Free energy of a mixed-spin Heisenberg cluster of six sites

Quantum spins a, c, d, e, f of size 1/2 and b of size 3/2 have H = ΣJ S·S′ = a·b + a·e + b·c + b·f + c·d + d·e. With ħ and Boltzmann's constant 1, bound F = −T ln Z at T = 1.

Bounds are rounded outwards (lower ones down, upper ones up), and the gaps between them come from the printed numbers.

There are 2⁵ × 4 = 128 states. With X = S(S + 1) = 3/4 and 15/4, the means mₙ of Hⁿ over them are m₁ = 0, m₂ = ΣJ²XX′/3 = (3×(3/4)×(15/4) + 3×(3/4)²)/3 = 27/8 and, with no triangles, m₃ = −ΣJ³XX′/6 = −(3×(3/4)×(15/4) + 3×(3/4)²)/6 = −27/16. Exact integer traces give the next ones as 27, −4905/128, 39195/128, −747033/1024.

Adding angular momenta, b·(a + f) ≥ −5/2, e·(a + d) ≥ −1 and c·(b + d) ≥ −3/2, so H ≥ −5. Parallel spins give the ceiling 3.

Z/128 is the mean over the spectrum of φ(x) = exp(−x), whose derivatives alternate in sign. A Gauss, Radau or Lobatto rule replaces the spectrum by a few weighted nodes with the same first K moments. It fixes none, one or both of those two ends as nodes, and the others are the roots of an orthogonal polynomial. By Hermite's remainder it overestimates Z if it has a node at −5, and otherwise underestimates it.
K = 2: Radau gives (27/227) φ(−5) + (200/227) φ(27/40) ≈ 17.653 + 0.449, so F ≥ −7.749.
   Radau gives (8/11) φ(−9/8) + (3/11) φ(3) ≈ 2.240 + 0.014, so F ≤ −5.664.
K = 3: Lobatto gives (513/9056) φ(−5) + 0.7413 φ(−27/62) + (459/2272) φ(3) ≈ 8.407 + 1.146 + 0.010, so F ≥ −7.110.
   Gauss, from the roots of 8x² + 4x − 27, gives 0.4326 φ((−1 − √55)/4) + 0.5674 φ((−1 + √55)/4) ≈ 3.547 + 0.114, so F ≤ −6.149.
K = 4: Radau, from the roots of 612x² − 394x − 1593, gives 0.03014 φ(−5) + 0.53401 φ(−1.3233) + 0.4358 φ(1.967) ≈ 4.473 + 2.006 + 0.061, so F ≥ −6.730.
   Radau, from the roots of 76x² + 178x − 99, gives 0.25107 φ(−2.8063) + 0.6082 φ(0.4642) + (105/746) φ(3) ≈ 4.155 + 0.382 + 0.007, so F ≤ −6.365.
K = 5: Lobatto, from the roots of 21864x² + 25778x − 39555, gives 0.017388 φ(−5) + 0.34964 φ(−2.058) + 0.51504 φ(0.8790) + 0.11793 φ(3) ≈ 2.581 + 2.738 + 0.214 + 0.006, so F ≥ −6.564.
   Gauss, from the roots of 1680x³ + 2176x² − 12352x − 4509, gives 0.15495 φ(−3.2848) + 0.54590 φ(−0.3493) + 0.29915 φ(2.339) ≈ 4.138 + 0.774 + 0.029, so F ≤ −6.449.
K = 6: Radau, from the roots of x³ − 0.08962x² − 6.461x + 0.9208, gives 0.011373 φ(−5) + 0.2393 φ(−2.567) + 0.5114 φ(0.1427) + 0.2379 φ(2.514) ≈ 1.688 + 3.117 + 0.443 + 0.019, so F ≥ −6.514.
   Radau, from the roots of x³ + 3.4656x² − 2.2691x − 5.5111, gives 0.09405 φ(−3.675) + 0.41742 φ(−1.1244) + 0.3905 φ(1.334) + 0.09805 φ(3) ≈ 3.710 + 1.285 + 0.103 + 0.005, so F ≤ −6.481.

Twenty traces took <0.01 s. Gaps are relative to −T ln 128 − F, which is 1.64 at the last row's midpoint, and K = 11 is skipped.
K | F ≥ | F ≤ | gap
6 | −6.514 | −6.481 | 2.0%
7 | −6.4959 | −6.4888 | 0.43%
8 | −6.4927 | −6.4911 | 0.098%
9 | −6.49178 | −6.49149 | 0.018%
10 | −6.491646 | −6.491595 | 0.0031%
12 | −6.4916143 | −6.4916131 | 7.3×10⁻⁵%
For the lower bound at K = 6, the bond-by-bond floor −6 gives −6.536, and the floor −4.58 from a certified diagonalization gives −6.506.

The susceptibility has χT = tr M²e^(−H/T)/Z, with M = ΣSᶻ. The same rules bound that trace, on the spectrum weighted by M², and it is divided by the opposite bound on Z. The mean of M² over all states is ΣX/3 = 5/2, that of M²H is (2/9)ΣJXX′ = 9/4, and higher powers of H give 9, 921/64, 4013/64, 13383/128. With K = 12:
T | F ≥ | F ≤ | χT ≥ | χT ≤
4 | −19.843 | −19.842 | 1.965 | 1.966
2 | −10.575 | −10.574 | 1.518 | 1.519
1 | −6.492 | −6.491 | 0.932 | 0.933
1/2 | −5.038 | −5.036 | 0.458 | 0.460
1/4 | −4.67 | −4.62 | 0.13 | 0.20